Moment hierarchy for the spin-1/2 Heisenberg model on the trellis lattice, J = (−0.5, 0.5, 1)

Spins 1/2 sit on the infinite trellis lattice (3³.4²). Its 2D cell has two sites (A1, A2), and A1(1,0) is A1 shifted by (1,0) cells. Each cell's five bonds form three symmetry classes:
class 1, J₁ = −0.5: A1–A1(1,0), A2–A2(1,0) (making chains)
class 2, J₂ = 0.5: A1–A2, A1–A2(1,0) (making chains)
class 3, J₃ = 1: A1–A2(0,1) (making dimers)
H = Σ J Sᵢ·Sⱼ counts each bond once, with ħ = 1. Bound the ground-state energy per site, e.

Bounds and proved ranges are rounded outwards (lower ends down, upper ends up), and a tiny safety margin can shift even round values. Gaps and percentages come from the printed numbers.

Let c₁, c₂, c₃ be the means of ⟨S·S⟩ over each class. Then e = −0.5 c₁ + 0.5 c₂ + 0.5 c₃. Adding angular momenta shows −c₁ ≥ −1/4 on a bond and c₂ + c₃ ≥ −1 on a two-arm star (A1, A2, A2(0,1)). Multiplying by 0.5 and 0.5 and summing gives e ≥ −0.6250.

Any state bounds e from above. These repeat a unit along the given cell vectors, perhaps with commuting or disjoint gates on top, so that interval arithmetic can evaluate them on the infinite lattice.
optimized unit | repeated by | e ≤
two unentangled spins | (1,0) (0,1) | −0.375 + 10⁻⁶
two spins with 5 commuting gates exp(−iθSᶻSᶻ), one a bond, in local axes | (1,0) (0,1) | −0.4584
one 14-site cluster | (3,−1) (1,2) | −0.4561
one 16-site cluster joined by four 4-site gates | (4,0) (2,−2) | −0.4663

The matrix ⟨P†Q⟩ over any list of operators is positive semidefinite in every state. A ground state averaged over symmetries keeps its energy, so entries can be equated under translations and 4 point operations, and many vanish or coincide by spin symmetries and time reversal. Optimizing over the remaining entries, or moments, is a semidefinite program, whose dual certificate is verified in interval arithmetic. The list is centred on A1, with 1 included, and reach is the sum of an operator's sites' distances from the centre, in bonds. For example, with A1, A1(1,0), A2 as sites 0 to 2, the matrix's real part, summed over components, includes
P \ Q | S₀ | S₁ | S₂ | iS₀×S₁ | iS₀×S₂
S₀ | 3/4 | c₁ | c₂ | −c₁ | −c₂
S₁ | c₁ | 3/4 | ⟨S₁·S₂⟩ | c₁ | 0
S₂ | c₂ | ⟨S₁·S₂⟩ | 3/4 | 0 | c₂
iS₀×S₁ | −c₁ | c₁ | 0 | 3/8 − (1/2)c₁ | (1/2)⟨S₁·S₂⟩
iS₀×S₂ | −c₂ | 0 | c₂ | (1/2)⟨S₁·S₂⟩ | 3/8 − (1/2)c₂

rung | operators added (how many) | moments | e ≥ | relative gap to −0.4663 | uncertified c₁, c₂, c₃ | seconds
1 | Sᵢ to reach 1 (6) | 7 | −1.1251 | 141% | 0.75, −0.75, −0.75 | <0.1
2 | Sᵢ to reach 4 (51) | 74 | −1.1251 | 141% | 0.75, −0.75, −0.75 | <0.1
3 | Sᵢ·Sⱼ on bonds to reach 4 (28) | 138 | −0.5993 | 29% | 0.24, −0.41, −0.54 | <0.1
4 | Sᵢ×Sⱼ on bonds to reach 5 (52) | 392 | −0.5009 | 7.4% | 0.21, −0.31, −0.48 | 0.2
5 | rank-2 SᵢSⱼ on bonds to reach 4 (28) | 392 | −0.5009 | 7.4% | 0.21, −0.31, −0.48 | 0.2
6 | products of spins two steps apart to reach 3 (87) | 1026 | −0.4931 | 5.7% | 0.20, −0.30, −0.49 | 1
7 | three-spin products to reach 2 (40) | 1357 | −0.4906 | 5.2% | 0.20, −0.30, −0.49 | 2
8 | Sᵢ to reach 6 (106); Sᵢ·Sⱼ on bonds to reach 5 (52); Sᵢ×Sⱼ on bonds to reach 6 (61); rank-2 SᵢSⱼ on bonds to reach 5 (52); products of spins two steps apart to reach 4 (186); three-spin products to reach 5 (240) | 6977 | −0.4858 | 4.2% | 0.19, −0.29, −0.49 | 110
Rank 2 is the symmetric traceless part of the tensor product, and pairs two steps apart get all three products. Three-spin products live on connected triples, as Sᵢ(Sⱼ·Sₖ) and Sᵢ·(Sⱼ×Sₖ). The levels of a three-arm star require 2c₂ + c₃ ≥ −1.25, but rungs 1, 2 and 3 have −2.25, −2.25 and −1.36. Rung 4 has −1.10.

Starting from rung 7's −0.4906, each group of operators is either dropped or extended by one shell, and the extensions' gains were used to choose rung 8:
operators | e ≥ if dropped | next reach (how many) | moments | e ≥ if extended
Sᵢ | −0.5030 | 5 (76) | 1698 | −0.4896
Sᵢ·Sⱼ on bonds | −0.4907 | 5 (52) | 1506 | −0.4905
Sᵢ×Sⱼ on bonds | −0.5013 | 6 (61) | 1468 | −0.4904
rank-2 SᵢSⱼ on bonds | −0.4906 | 5 (52) | 1506 | −0.4906
products of spins two steps apart | −0.4953 | 4 (186) | 2115 | −0.4895
three-spin products | −0.4931 | 3 (104) | 1647 | −0.4889
Dropping Sᵢ costs most, 0.0124 or 51% of that rung's gap. Of the extensions that were run, that of three-spin products gains most, 0.0017 or 7.0% of that rung's gap. Adding Sᵢ·Sⱼ on bonds gained 0.5258 at first, but only 0.0001 of that is lost by dropping them now.

Rung 8 raises the −0.6250 worked out above to −0.4858, with a separate certificate that isn't printed. So −0.4858 ≤ e ≤ −0.4663, which is 0.0913 to 0.1108 below the unentangled state's −0.375. Quantum Monte Carlo on 960 sites at temperature 1/40 gives an uncertified −0.4757 ± 0.0001, 52% of the way from the lower bound to the upper. Minimizing and maximizing a mean under rung 7 and e ≤ −0.4663 bounds it too.
symmetry-averaged mean | rung 8, uncertified | best trial state | proved range
c₁ | 0.194 | 0.188 | 0.110 to 0.241
c₂ | −0.289 | −0.280 | −0.395 to −0.146
c₃ | −0.488 | −0.465 | −0.644 to −0.322
S·S on A1–A2(1,1) (2 steps) | −0.216 | not run | −0.313 to −0.104
S·S on A1–A2(−1,0) (2 steps) | −0.177 | not run | −0.297 to −0.023
S·S on A1–A2(2,1) (3 steps) | −0.165 | not run | −0.313 to 0.063
S·S on A1–A1(1,1) (3 steps) | 0.165 | not run | not run
S·S on A1–A1(2,1) (4 steps) | 0.157 | not run | not run

At other values of J₂, rung 7 and a state with commuting gates, its repeating unit and angles chosen afresh for each row, give these bounds, beside the rung's uncertified means:
J₂ | e ≥ | e ≤ | relative gap | c₁ | c₂ | c₃ | S·S on A1–A2(1,1)
−0.1 | −0.4136 | −0.3791 | 9.1% | 0.13 | 0.04 | −0.69 | −0.16
0.1 | −0.4139 | −0.3795 | 9.1% | 0.13 | −0.05 | −0.68 | −0.16
0.3 | −0.4395 | −0.4097 | 7.3% | 0.17 | −0.20 | −0.58 | −0.20
0.7 | −0.5548 | −0.5180 | 7.1% | 0.20 | −0.34 | −0.43 | −0.22
0.9 | −0.6265 | −0.5844 | 7.2% | 0.21 | −0.37 | −0.38 | −0.21
1.3 | −0.7826 | −0.7282 | 7.5% | 0.21 | −0.40 | −0.31 | −0.19